Two bosons and an impurity in a one-dimensional trap

Two identical bosons A of mass 1 and an atom B of mass 1 move on a continuous line, each in a harmonic trap with ħ = ω = 1. Pairs repel by gδ(x − x′), with g(AA) = 2 and g(AB) = 1. E is the second level of odd parity of the internal motion, without the centre of mass's ½.

Bounds are rounded outwards (lower ones down, upper ones up). Gaps come from the printed numbers.

In mass-scaled coordinates this is a plane oscillator, where a pair of reduced mass μ makes a δ line of strength γ = g√μ: 2√(1/2) = 1.4142 for AA and 1√(1/2) = 0.70711 for AB. Each ordering fills a wedge of angle φ, with cos²φ = (1/2) × (1/2)/1² = 1/4 (60.00°) for AAB and cos²φ = (1/2) × (1/2)/1² = 1/4 (60.00°) for ABA. Free levels are 2, 4, 4, 6, 6, 6, 8, 8, …, and hard cores on all three pairs give 3 + 180°/60.00° in AAB, so 4 ≤ E ≤ 6.

In the free states with (3, 0) and (1, 2) quanta along and across AA, √π V = 1.4142 × [[1, 0], [0, 1/2]] + 2 × 0.70711 × [[29/128, −0.1218], [−0.1218, 79/128]] ≈ [[1.735, −0.172], [−0.172, 1.580]], with eigenvalues 1.469 and 1.846, so first order estimates 4 + 1.469/√π = 4.829.

Weinstein weakens each line by letting it act on only n Hermite modes. With G their free resolvent, each negative eigenvalue of 1/γ + G(ε) is a level lifted above ε. Take ε = 4.12 and the mode x exp(−x²/2), which leaves 2.62 for the motion across. On one line G = Γ(−1.06)/2Γ(−0.56) = −2.2708. Between lines whose directions differ by θ, √π G = Σⱼ C(2j, j) 4⁻ʲ cos²ʲ⁻¹θ (cos²θ − 2j sin²θ)/(2j + 2 − ε):
AA and AB, θ = 60.00°: √(1/4) × [−1/2.12 + (5/8)/0.12 − (33/128)/1.88 − (85/1024)/3.88 − 0.0246/5.88 + …], so the whole series gives G = 1.2900
AB and the other AB, θ = 180° − 60.00°: −√(1/4) × [−1/2.12 + (5/8)/0.12 − (33/128)/1.88 − (85/1024)/3.88 − 0.0246/5.88 + …], so G = −1.2900.
On AA and the normalized sum of the AB modes (whose coupling to AA gains √2), 1/γ + G = [[0.7071 − 2.2708, 1.8243], [1.8243, 1.4142 − 2.2708 − 1.2900]], with eigenvalues −3.70 and −0.0077. Of three free levels under 4.12, one can stay, so E ≥ 4.12. At 4.17, [[−0.862, 1.216], [1.216, −1.015]] lifts one of three, too few.

Rayleigh–Ritz with polynomials in each wedge's polar coordinates gives upper bounds. Gaps are relative to the shift from 4, about 0.626.
n | trial functions | lower | upper | gap | time
1 | hard cores | 4.12 | 6.00 | 300% | 90 ms
2 | 12 | 4.61 | 5.04 | 69% | 0.10 s
4 | 40 | 4.62566 | 4.62610 | 0.070% | 0.11 s
8 | 84 | 4.626018 | 4.626068 | 0.0080% | 0.15 s
16 | 180 | 4.6260602 | 4.6260675 | 0.0012% | 0.27 s
32 | 288 | 4.6260662 | 4.6260675 | 0.00021% | 0.59 s
So 4.6260662 ≤ E ≤ 4.6260675. Eight modes give 4.119 without AA (whose trial ⟨V⟩ is 0.311) and 4.338 without AB (whose trial ⟨V⟩ is 0.145).

The same methods enclose the other low levels of this symmetry.
level | free | bounds (lower at n = 8) | all cores hard
lowest | 2 | [2.706008, 2.706025] | 1 + 180°/60.00° ≈ 4.000 in AAB
third | 4 | [4.792036, 4.792038] | 1 + 360°/60.00° ≈ 7.000 in AAB
fourth | 6 | [6.378060, 6.378063] | 1 + 360°/60.00° ≈ 7.000 in ABA
fifth | 6 | [6.574582, 6.574683] | 5 + 180°/60.00° ≈ 8.000 in AAB
sixth | 6 | [6.745805, 6.745808] | 3 + 360°/60.00° ≈ 9.000 in AAB

Scaling all couplings:
g(AA), g(AB) | lower at n = 16 | upper
0.2, 0.1 | 4.0806463 | 4.0806464
1, 0.5 | 4.3601995 | 4.3602010
4, 2 | 4.977450 | 4.977475
20, 10 | 5.697169 | 5.697222